A spin-7 Bose gas with collision energies 0, 2, 4, 4, 4, 5, 6, 6: bounds for all particle numbers

N bosons of spin f = 7 share one spatial mode, so each has 15 states. With n_F the number of pairs of total spin F = 0, 2, 4, 6, 8, 10, 12, 14,
H = 2 n₂ + 4 n₄ + 4 n₆ + 4 n₈ + 5 n₁₀ + 6 n₁₂ + 6 n₁₄.
Bound the ground-state energy E_N for every N, and the energy per pair e = lim 2E_N/N².

Bounds are rounded outwards (lower ones down, upper ones up), and the certificate's constant and x_F terms down. Gaps and percentages come from the printed numbers.

The energy per pair is linear in the fractions x_F of pairs with each F, and any condensate bounds it from above. In one Zeeman state the x_F are squared Clebsch–Gordan coefficients, and the energies are about 6 for |7⟩, 6 for |6⟩, 5.656 for |5⟩, 5.279 for |4⟩, 5.135 for |3⟩, 5.060 for |2⟩, 4.768 for |1⟩ and 4.574 for |0⟩. The lowest has x = (1/15, 56/663, 20412/230945, 1000/10659, 1750/17043, 285768/2414425, 3388/22287, 163592/557175). Among all superpositions of two Zeeman states, the following have the two lowest interior minima. The state √p |7⟩ + √(1 − p) |−7⟩ has at most 6 p² + 6 (1 − p)² + 5.150805 p(1 − p), which is at most 4.28771 at p = 1/2. The state √p |1⟩ + √(1 − p) |−1⟩ has at most 4.768005 p² + 4.768005 (1 − p)² + 8.314281 p(1 − p), which is at most 4.46258 at p = 1/2. A search over all 15 amplitudes finds nothing below the best of these, so e ≤ 4.28771, with x ≈ (0.06667, 0.22304, 0.15495, 0.04796, 0.00694, 0.00043, 0.00001, 0.50000).

For k = 1, …, 14, the rank-k multipole's square, N + 2 Σ R_k(F) n_F with the 6j symbol R_k(F) = 15{7 7 F; 7 7 k}, isn't negative. So G_k = Σ R_k(F) x_F ≥ −1/(N − 1), which tends to 0. Minimizing over the x_F under such conditions bounds e from below. Start from e ≥ 0 at x₀ = 1, and each time impose the violated one that gains most. Only the closest runners-up are named, and bounds come from the unrounded minima.
1. G₁ = (−56 x₀ − 53 x₂ − 46 x₄ − 35 x₆ − 20 x₈ − x₁₀ + 22 x₁₂ + 49 x₁₄)/56 is −1 there. Imposing G₁ ≥ 0 gives e ≥ 3.20000, at x₀ = 7/15 and x₁₄ = 8/15. In its place, G₅ (which was −1.0) would give 2.84898, G₃ (which was −1.0) would give 2.80698 and G₁₃ (which was −1.0) would give 2.33236.
2. G₅ ≈ −x₀ − 0.2982 x₂ + 0.404 x₄ + 0.1767 x₆ − 0.3576 x₈ + 0.0529 x₁₀ + 0.2112 x₁₂ + 0.1291 x₁₄ is −0.398 there. Imposing G₅ ≥ 0 gives e ≥ 4.25199, at x₀ ≈ 0.189, x₄ ≈ 0.307 and x₁₄ ≈ 0.504. In its place, G₁₃ (which was −0.47) would give 4.21776, G₇ (which was −0.46) would give 3.95493 and G₉ (which was −0.47) would give 3.79896.
3. G₁₃ ≈ −x₀ − 0.0956 x₂ + 0.4796 x₄ + 0.2767 x₆ + 0.0569 x₈ + 0.0045 x₁₀ + 0.0001 x₁₂ + 4×10⁻⁷ x₁₄ is −0.042 there. Imposing G₁₃ ≥ 0 gives e ≥ 4.26710, at x₀ ≈ 0.0578, x₂ ≈ 0.2603, x₄ ≈ 0.1724 and x₁₄ ≈ 0.5095. In its place, G₉ (which was −0.27) would give 4.26645.
4. G₁₂ ≈ x₀ − 0.2668 x₂ − 0.1796 x₄ + 0.4002 x₆ + 0.2117 x₈ + 0.0296 x₁₀ + 0.0011 x₁₂ + 5×10⁻⁶ x₁₄ is −0.0426 there. Imposing G₁₂ ≥ 0 gives e ≥ 4.28425, at x₀ ≈ 0.0614, x₂ ≈ 0.2355, x₄ ≈ 0.1374, x₆ ≈ 0.0652 and x₁₄ ≈ 0.5005. In its place, G₃ (which was −0.035) would give 4.28322.
5. G₇ = (−8398 x₀ + 1121 x₂ + 2297 x₄ − 3027 x₆ + 2193 x₈ − 1531 x₁₀ + 2977 x₁₂ + 169 x₁₄)/8398 is −0.0058 there. Imposing G₇ ≥ 0 gives e ≥ 4.28734, at x₀ ≈ 0.067, x₂ ≈ 0.223, x₄ ≈ 0.155, x₆ ≈ 0.048, x₈ ≈ 0.007 and x₁₄ ≈ 0.500. In its place, G₁₀ (which was −0.025) would give 4.28639.
All 14 now hold. As Σ x_F = 1,
2 x₂ + 4 x₄ + 4 x₆ + 4 x₈ + 5 x₁₀ + 6 x₁₂ + 6 x₁₄ ≥ 4.287343 + 1.91283 G₁ + 0.218525 G₅ + 2.5281 G₁₃ + 0.903746 G₁₂ + 0.531634 G₇ + 0.794046 x₁₀ + 0.725283 x₁₂,
so for every N, 4.287343 N(N − 1) − 6.094835 N ≤ 2E_N ≤ 4.28771 N(N − 1). This certificate is rounded.

Unrounded, the best condensate has, for k ≤ 8, G₁ = 0, G₂ ≈ 0.67, G₃ = 0, G₄ ≈ 0.26, G₅ = 0, G₆ ≈ 0.055, G₇ = 0, G₈ ≈ 0.0061. With its energy rounded up to 4.28771, the excess of 0.000367 over 4.287343 comes from the certificate's terms (multiplier times value in the unrounded state), led by 0.794046·0.000429 for x₁₀ (93%). The other 7% is rounding and smaller terms.

Any q of the bosons have at least the q-particle ground energy, so that energy per pair also bounds e. It can be taken for the plain H, or after subtracting the best multiples of the G_k.
q | levels | e ≥, plain | e ≥, with G_k | gap | time
2 | 8 | 0.00000 | 4.28734 | 0.055% | 2 ms
3 | 32 | 3.02858 | 4.28738 | 0.049% | 0.3 s
4 | 126 | 3.02858 | 4.28749 | 0.033% | 2 s
Gaps are shares of 119/24 − 4.28771, the gain over the mean pair energy. So 4.28749 ≤ e ≤ 4.28771, with the lower bound from the row q = 4, whose own certificate isn't printed. With the energy capped at that upper bound, the linear program proves that the optimal condensate has 0.066 ≤ x₀ and a spin per boson, √(56 G₁), of at most 0.11.

At finite N, the bounds on E_N are:
N | ≥ (same certificate) | ≥ (linear program at this N) | ≤ (diagonalization) | ≤ (condensate)
4 | 13.5 | 17.1 | 18.2 | 25.8
5 | 27.6 | 32.1 | 36.0 | 42.9
6 | 46.0 | 51.4 | 54.0 | 64.4
8 | 95.6 | 102.8 | 106.8 | 120.1